Random isotopes in a harmonic Kekulé honeycomb lattice: the zero-point energy

Atoms of mass 1 on the infinite Kekulé honeycomb lattice (disjoint hexagons, joined by link bonds) have one displacement x each. A site has 2 hexagon bonds and 1 link bond. A bond costs ½K(x_i − x_j)², with K = 2 (hexagon) and 1 (link). Independently, with probability 1/2, each atom has its mass multiplied by 3.
Bound the quantum ground-state energy per atom, e, with ħ = 1.

Bounds and ranges, including those in percent, are rounded outwards (lower ends down, upper ends up). Gaps and other percentages come from the printed bounds.

Let ξ = 1 or 1/3 be the factor on an atom's inverse mass, so that ξ_k = ⟨ξᵏ⟩ = 2/3, 5/9, 14/27, 41/81, 122/243. With D the force-constant matrix in mass-weighted coordinates, e = ½ tr √D per atom. This is 1.05002 to 1.05007 if every ξ = 1, and 0.60623 to 0.60626 if every ξ = 1/3. It is jointly concave in the ξ's and, as a trace norm, jointly convex in their square roots. By Jensen's inequality, the uniform crystal with ξ = 2/3 gives e ≤ 0.8574, and that with ξ = 0.622 ≤ ⟨√ξ⟩² gives e ≥ 0.8281. The latter is also the energy of two pure domains, up to rounding.

At most μ₀ = 1 mode per atom can have ω > 0. The moments μ_k = tr Dᵏ per atom are sums over closed walks on the atoms. Staying has the weight 5/m, and stepping along a bond −K/m. Using one atom j times brings a factor ξ_j:
μ₁ = 5ξ₁ = 10/3
μ₂ = 25ξ₂ + 9ξ₁² = 161/9
μ₃ = 125ξ₃ + 135ξ₁ξ₂ = 3100/27
μ₄ = 625ξ₄ + 900ξ₁ξ₃ + 483ξ₂² + 96ξ₁²ξ₂ = 64820/81
μ₅ = 3125ξ₅ + 5625ξ₁ξ₄ + 6450ξ₂ξ₃ + 1200ξ₁²ξ₃ + 1200ξ₁ξ₂² = 1421200/243

Now 2e sums ω over the modes, and μ_k sums ω²ᵏ. By Hölder's inequality, e ≤ ½√(μ₀μ₁) ≤ 0.9129 and e ≥ ½√(μ₁³/μ₂) ≥ 0.7194. Polynomials that are nonnegative for ω ≥ 0 and have no odd power beyond ω, summed over the modes, do better:
(ω − 1)²(ω − 2.5)²(ω² + 7ω + 14.75) = ω⁶ − 17ω⁴ + 138.1875ω² − 214.375ω + 92.1875 ≥ 0, so 428.75e ≤ 92.1875μ₀ + 138.1875μ₁ − 17μ₂ + μ₃, or e ≤ 0.8479.
ω(ω − 2)²(ω − 2.5)²(404ω³ + 3636ω² + 11821ω + 14580) = 404ω⁸ − 8682ω⁶ + 72845.25ω⁴ − 360575ω² + 364500ω ≥ 0, so 729000e ≥ 360575μ₁ − 72845.25μ₂ + 8682μ₃ − 404μ₄, or e ≥ 0.7850.

Such polynomials with n double roots need the moments up to μ_2n, and the best roots are Gauss nodes. The moments are exact, from an expansion in the fluctuations of ξ with the listed number of terms.
n | μ_2n/μ_(2n−1) | terms | e ≥ | e ≤ | gap/upper bound | seconds from n − 1 to n
2 | 6.97 | 120 | 0.794 | 0.846 | 6.1% | 0.002
3 | 7.55 | 548 | 0.8151 | 0.8362 | 2.5% | 0.003
4 | 7.88 | 2308 | 0.8223 | 0.8331 | 1.3% | 0.007
5 | 8.10 | 9340 | 0.8256 | 0.8320 | 0.77% | 0.02
6 | 8.27 | 36812 | 0.8273 | 0.8314 | 0.49% | 0.09
8 | 8.48 | 546132 | 0.82905 | 0.83086 | 0.22% | 2
9 | 8.56 | 2079264 | 0.82939 | 0.83074 | 0.16% | 7
In all, 0.82939 ≤ e ≤ 0.83074.

The random mixture lies 0.1% to 0.4% above two pure domains, so zero-point motion strictly favours demixing. At other probabilities, with n = 8 or the domains for the lower bound:
probability | μ₁ | μ₂ | e ≥ | e ≤ | excess over domains
0.1 | 14/3 | 6889/225 | 1.00564 (domains) | 1.00683 | at most 0.12%
0.25 | 25/6 | 925/36 | 0.93968 | 0.94121 | 0.05% to 0.23%
0.75 | 2.5 | 127/12 | 0.71740 | 0.71934 | 0.02% to 0.31%
0.9 | 2 | 6.44 | 0.65060 (domains) | 0.65187 | at most 0.20%